The three lowest P° levels of three bosons on a centre of charge 6, by Lehmann's method

Three identical spinless bosons of unit mass and charge −1 move around a fixed charge Z = 6. In the continuum and in atomic units, H = Σᵢ(pᵢ²/2 − 6/rᵢ) + Σᵢ<ⱼ 1/rᵢⱼ. The sector P° has L = 1 and odd parity, with multiplets at E₁ ≤ E₂ ≤ …. Enclose E₁, E₂ and E₃.

Bounds and ranges are rounded outwards (lower ends down, upper ends up), with c and η rounded up. Gaps and the last table's ranges come from the printed numbers.

For a large nuclear charge Z, first-order perturbation theory gives:
order as Z → ∞ | configuration | energy | at Z = 6
1 | 1s²2p | −(9/8)Z² + 1.1447Z | −33.63
2 | 1s²3p | −(19/18)Z² + 0.8517Z | −32.89
3 | 1s²4p | −(33/32)Z² + 0.7517Z | −32.61
4 | 1s²5p | −(51/50)Z² + 0.7058Z | −32.49

Lehmann's method needs a proved count of the P° levels below some ρ. Bazley's inequality 1/r₁₂ ≥ P(P r₁₂ P)⁻¹P gives solvable Hamiltonians below H, where P projects on pairs from a set of hydrogenic and compact Slater-type orbitals. All omitted orbitals of each l are lowered to the first of them (marked ≥) and feel no repulsion, so the lowest state that uses one is infinitely degenerate, and caps every bound.
orbitals | states | cap (core + omitted orbitals) | E₁ ≥ | E₂ ≥ | E₃ ≥ | E₄ ≥
no repulsion | – | – | −40.5 | −38 | −37.125 | −36.72
1s, 2p–5p | 44 | S + ≥6p at −33.740 | −35.365 | −34.174 | −33.760 | −33.740
1s, 2p–7p + 2 compact | 217 | S + ≥8p at −32.980 | −34.801 | −33.627 | −33.217 | −33.028
1s, 2p–7p + 5 compact | 376 | S + ≥8p at −32.814 | −34.589 | −33.448 | −33.047 | −32.861
1s, 2p–7p + 9 compact | 709 | S + ≥8p at −32.766 | −34.502 | −33.386 | −32.993 | −32.810
1s, 2p–7p + 14 compact | 1342 | S + ≥8p at −32.747 | −34.461 | −33.359 | −32.970 | −32.788
1s, 2p–8p + 25 compact | 4479 | S + ≥9p at −32.669 | −34.422 | −33.332 | −32.947 | −32.767

From above, 500 Gaussians exp(−Σ aᵢⱼ rᵢ·rⱼ) times one component of a vector u, with u linear in the rᵢ, projected on P°, give E₁ ≤ −34.3696085, E₂ ≤ −33.284539 and E₃ ≤ −32.90184. E₁ and E₂ are at least 1.0 apart; E₂ and E₃ are at least 0.33 apart; E₃ and E₄ are at least 0.13 apart. So exactly three levels lie below ρ = −32.767.

If (H − x)(H − ρ)/(H + c) is negative on a j-dimensional trial space, with H + c > 0, at least j levels lie between x and ρ. For normalized Ritz vectors ψᵢ with values Uᵢ, the inverse is needed only on Rᵢ = (H − Uᵢ)ψᵢ, and only from above (Goerisch). Split H into kinetic and potential energy, T + V. In this sector H ≥ −34.422, so a dilation gives 0.82T + V ≥ −34.422/0.82. Hence H + c ≥ 0.18(T + 4) for c = 42.7 ≥ 0.18 × 4 + 34.422/0.82. Heat kernels then give a matrix η ≥ ⟨Rᵢ,(T + 4)⁻¹Rⱼ⟩. As (ρ + c)/0.18 ≤ 55.2, level i loses about 55.2ηᵢᵢ/(ρ − Uᵢ) while that is well below the spacings. Otherwise a higher vector's loss can drag down the levels beneath it. The proved bounds solve the whole 3×3 problem, in ball arithmetic.
20 Gaussians (2.2 s):
  U₁ = −34.313, ‖R₁‖² = 221, η₁₁ = 0.0534, proved E₁ ≥ −40.22
  U₂ = −33.238, ‖R₂‖² = 219, η₂₂ = 0.0507, proved E₂ ≥ −36.90
  U₃ = −32.8594, ‖R₃‖² = 218, η₃₃ = 0.0488, proved E₃ ≥ −35.84
60 Gaussians (6.7 s):
  U₁ = −34.3668, ‖R₁‖² = 69.9, η₁₁ = 0.00277, proved E₁ ≥ −34.4661
  U₂ = −33.281, ‖R₂‖² = 67.5, η₂₂ = 0.00216, proved E₂ ≥ −33.685
  U₃ = −32.899, ‖R₃‖² = 66.9, η₃₃ = 0.00191, proved E₃ ≥ −33.449
200 Gaussians (29 s):
  U₁ = −34.36956, ‖R₁‖² = 13.4, loss ≈ 55.2 × 4.71×10⁻⁵/1.60 = 0.0016, proved E₁ ≥ −34.37119
  U₂ = −33.28450, ‖R₂‖² = 12.9, loss ≈ 55.2 × 4.05×10⁻⁵/0.518 = 0.0043, proved E₂ ≥ −33.28885
  U₃ = −32.9017, ‖R₃‖² = 12.7, loss ≈ 55.2 × 5.48×10⁻⁵/0.135 = 0.022, proved E₃ ≥ −32.9242
500 Gaussians (170 s):
  U₁ = −34.3696085, ‖R₁‖² = 2.52, loss ≈ 55.2 × 2.80×10⁻⁶/1.60 = 9.7×10⁻⁵, proved E₁ ≥ −34.3697048
  U₂ = −33.284539, ‖R₂‖² = 2.42, loss ≈ 55.2 × 2.79×10⁻⁶/0.518 = 3.0×10⁻⁴, proved E₂ ≥ −33.284836
  U₃ = −32.90184, ‖R₃‖² = 2.54, loss ≈ 55.2 × 3.32×10⁻⁶/0.135 = 0.0014, proved E₃ ≥ −32.90320

Lower bounds with 500 Gaussians, and gaps relative to binding energies of about 1.96, 0.878 and 0.496:
method | E₁ | E₂ | E₃
comparison Hamiltonian | −34.422 (2.7%) | −33.332 (5.4%) | −32.947 (9.1%)
Lehmann without the weight 1/(H + c) | −51.8 (889%) | −37.97 (534%) | −35.91 (606%)
one vector, ρ = the next comparison level | −34.369749 (0.0072%) | −33.284986 (0.051%) | −32.90320 (0.27%)
one vector, ρ = the bound just proved for the level above | −34.369743 (0.0069%) | −33.284937 (0.045%) | −32.90320 (0.27%)
all three vectors together | −34.3697048 (0.0049%) | −33.284836 (0.034%) | −32.90320 (0.27%)
For E₁, moving ρ from −33.332 to −32.767 by including the higher vectors narrows the gap by a factor of 1.5.

The P° continuum starts at the lowest S level of two bosons, which a separate calculation puts in [−32.406251, −32.406246]. The best enclosures follow, with each binding energy also written as 8/ν². The last two columns are the trial states', and uncertified.
i | Eᵢ | Eᵢ − E₁ | binding | ν | ⟨Σrᵢ⟩ | repulsion
1 | [−34.3697048, −34.3696085] | 0 | [1.96335, 1.96346] | [2.018524, 2.018581] | 1.81 | 5.417
2 | [−33.284836, −33.284539] | [1.08477, 1.08517] | [0.87828, 0.87859] | [3.01753, 3.01807] | 3.70 | 4.324
3 | [−32.90320, −32.90184] | [1.4664, 1.4679] | [0.4955, 0.4970] | [4.0120, 4.0182] | 6.34 | 3.938